Building the Kantorovich potential of four electrons on 12 sites of a square lattice

A finite lattice model has four electrons, at most one per site. The sites are A (0,0), B (1,0), C (2,0), D (3,0), E (4,0), F (5,0), G (2,1), H (3,1), J (4,1), K (2,2), L (3,2), M (4,2):

  A B C D E F
      G H J
      K L M

The Coulomb pair energy 36/r is rounded to w = 36, 25, 18, 16, 13, 12, 11, 10, 9, 9, 8, 7 at squared distances r² = 1, 2, 4, 5, 8, 9, 10, 13, 16, 17, 20, 25. The mean occupations are ρ = A 0.5, B 0.3, C 0.1, D 0.2, E 0.4, F 0.4, G 0.1, H 0.4, J 0.4, K 0.4, L 0.5, M 0.3. A plan is a mixture of configurations (lists of occupied sites) with these means, and V is the least mean repulsion of any plan. No quantum state with these occupations has less.

The pair energies are
   B  C  D  E  F  G  H  J  K  L  M
A 36 18 12  9  7 16 11  9 13 10  8
B    36 18 12  9 25 16 11 16 13 10
C       36 18 12 36 25 16 18 16 13
D          36 18 25 36 25 16 18 16
E             36 16 25 36 13 16 18
F                11 16 25 10 13 16
G                   36 18 36 25 16
H                      36 25 36 25
J                         16 25 36
K                            36 18
L                               36

Given any potential u on the sites, call a configuration's repulsion minus its sum of u its net energy. If c is the lowest of the 495 net energies, averaging gives V ≥ c + Σ u_i ρ_i. Start from the Hartree potential Σ_{j≠i} w_ij ρ_j, rounded: u = A 44, B 63, C 78, D 84, E 76, F 58, G 88, H 90, J 85, K 69, L 78, M 76. The lowest is BEGM, with c = 97 − 63 − 76 − 88 − 76 = −206, so V ≥ −206 + 287.3 = 81.3.

If every lowest configuration has at most k electrons in a set S, but ρ(S) > k, raising u on S by δ gains δ(ρ(S) − k), until a fuller configuration ties. Each step scans many sets for an S with a large gain. It lists the configurations that are lowest, then one that ties with them soonest and its present net energy.
1. S = AEFHJKL has ρ = 3 but gets 1 from BEGM. AEGM has 2 there, at 83 − 44 − 76 − 88 − 76 = −201, so δ = 5. Now u = (49, 63, 78, 84, 81, 63, 88, 95, 90, 74, 83, 76), c = −211, V ≥ 91.3.
2. S = AFHJKLM has ρ = 2.9 but gets at most 2 from AEGM, BEGM, CEKM. CFJK has 3 there, at 97 − 78 − 63 − 90 − 74 = −208, so δ = 3. Now u = (52, 63, 78, 84, 81, 66, 88, 98, 93, 77, 86, 79), c = −217, V ≥ 94.
3. S = ABEFHKL has ρ = 2.9 but gets 2 from AEGM, CEKM, CFJK. AEGL has 3 there, at 92 − 52 − 81 − 88 − 86 = −215, so δ = 2. Now u = (54, 65, 78, 84, 83, 68, 88, 100, 93, 79, 88, 79), c = −221, V ≥ 95.8.
4. S = ADFHKLM has ρ = 2.7 but gets 2 from AEGL, AEGM, BEHM, CEKM, CFJK. ADJL has 3 there, at 99 − 54 − 84 − 93 − 88 = −220, so δ = 1. Now u = (55, 65, 78, 85, 83, 69, 88, 101, 93, 80, 89, 80), c = −223, V ≥ 96.5.
5. S = ABEFJKLM has ρ = 3.2 but gets 3 from ADJL, AEGL, AEGM, AEHK, AEHM, AFHK, BEHM, BFHK, BFHM, CEKM, CFJK. BEKM has 4 there, at 87 − 65 − 83 − 80 − 80 = −221, so δ = 2. Now u = (57, 67, 78, 85, 85, 71, 88, 101, 95, 82, 91, 82), c = −229, V ≥ 96.9.
6. S = EFHJL has ρ = 2.1 but gets at most 2 from ADJL, AEGL, AEGM, AEHK, AEHM, AFHK, BEHM, BEKM, BFHK, BFHM, CEKM, CFJK. BFJL has 3 there, at 96 − 67 − 71 − 95 − 91 = −228, so δ = 1. Now u = (57, 67, 78, 85, 86, 72, 88, 102, 96, 82, 92, 82), c = −231, V ≥ 97.
7. S = KLM has ρ = 1.2 but gets 1 from ADJL, AEGL, AEHK, AEHM, AFHK, BEHM, BFHK, BFHM, BFJL, CFJK, CFJL, FGJL. BEKM has 2 there, at 87 − 67 − 86 − 82 − 82 = −230, so δ = 1. Now u = (57, 67, 78, 85, 86, 72, 88, 102, 96, 83, 93, 83), c = −232, V ≥ 97.2.

No set is short now, yet the lowest configurations still can't be mixed into ρ. Maximizing over all potentials at once, a linear program, gives u = (57, 67, 78, 84, 85, 71, 88, 104, 97, 85, 96, 85), c = −235 and V ≥ 97.3. Its lowest configurations do yield a plan, which attains that bound:
probability | configuration | repulsion | sum of u
0.2 | ADJL | 12 + 9 + 10 + 25 + 18 + 25 = 99 | 334
0.2 | BEKM | 12 + 16 + 10 + 13 + 18 + 18 = 87 | 322
0.1 | AEHK | 9 + 11 + 13 + 25 + 13 + 25 = 96 | 331
0.1 | AEHL | 9 + 11 + 10 + 25 + 16 + 36 = 107 | 342
0.1 | AFHK | 7 + 11 + 13 + 16 + 10 + 25 = 82 | 317
0.1 | BFHM | 9 + 16 + 10 + 16 + 16 + 25 = 92 | 327
0.1 | CFJL | 12 + 16 + 16 + 25 + 13 + 25 = 107 | 342
0.1 | FGJL | 11 + 25 + 13 + 18 + 25 + 25 = 117 | 352
Hence V = 0.2·99 + 0.2·87 + 0.1·96 + 0.1·107 + 0.1·82 + 0.1·92 + 0.1·107 + 0.1·117 = 97.3, which is 46.16 below the mean field, Σ_{i<j} w_ij ρ_i ρ_j = 143.46. Relative to that 46.16, the gap was 35% initially, 7.1% after step 2, 1.7% after step 4, 0.65% after step 6 and 0.22% after step 7.

An error in the potential leaves the bound valid, at this price:
change | a lowest configuration | change in c | change in Σ u_i ρ_i | loss
u_A + 5 | ADJL | −5 | 2.5 | 2.5
u_A − 5 | BEHM | 0 | −2.5 | 2.5
u_F + 5 | AFHK | −5 | 2 | 3
u_F − 5 | ADJL | 0 | −2 | 2
u_K + 5 | AEHK | −5 | 2 | 3
u_K − 5 | ADJL | 0 | −2 | 2
u_D + 5 | ADJL | −5 | 1 | 4
u_D − 5 | AEHK | 0 | −1 | 1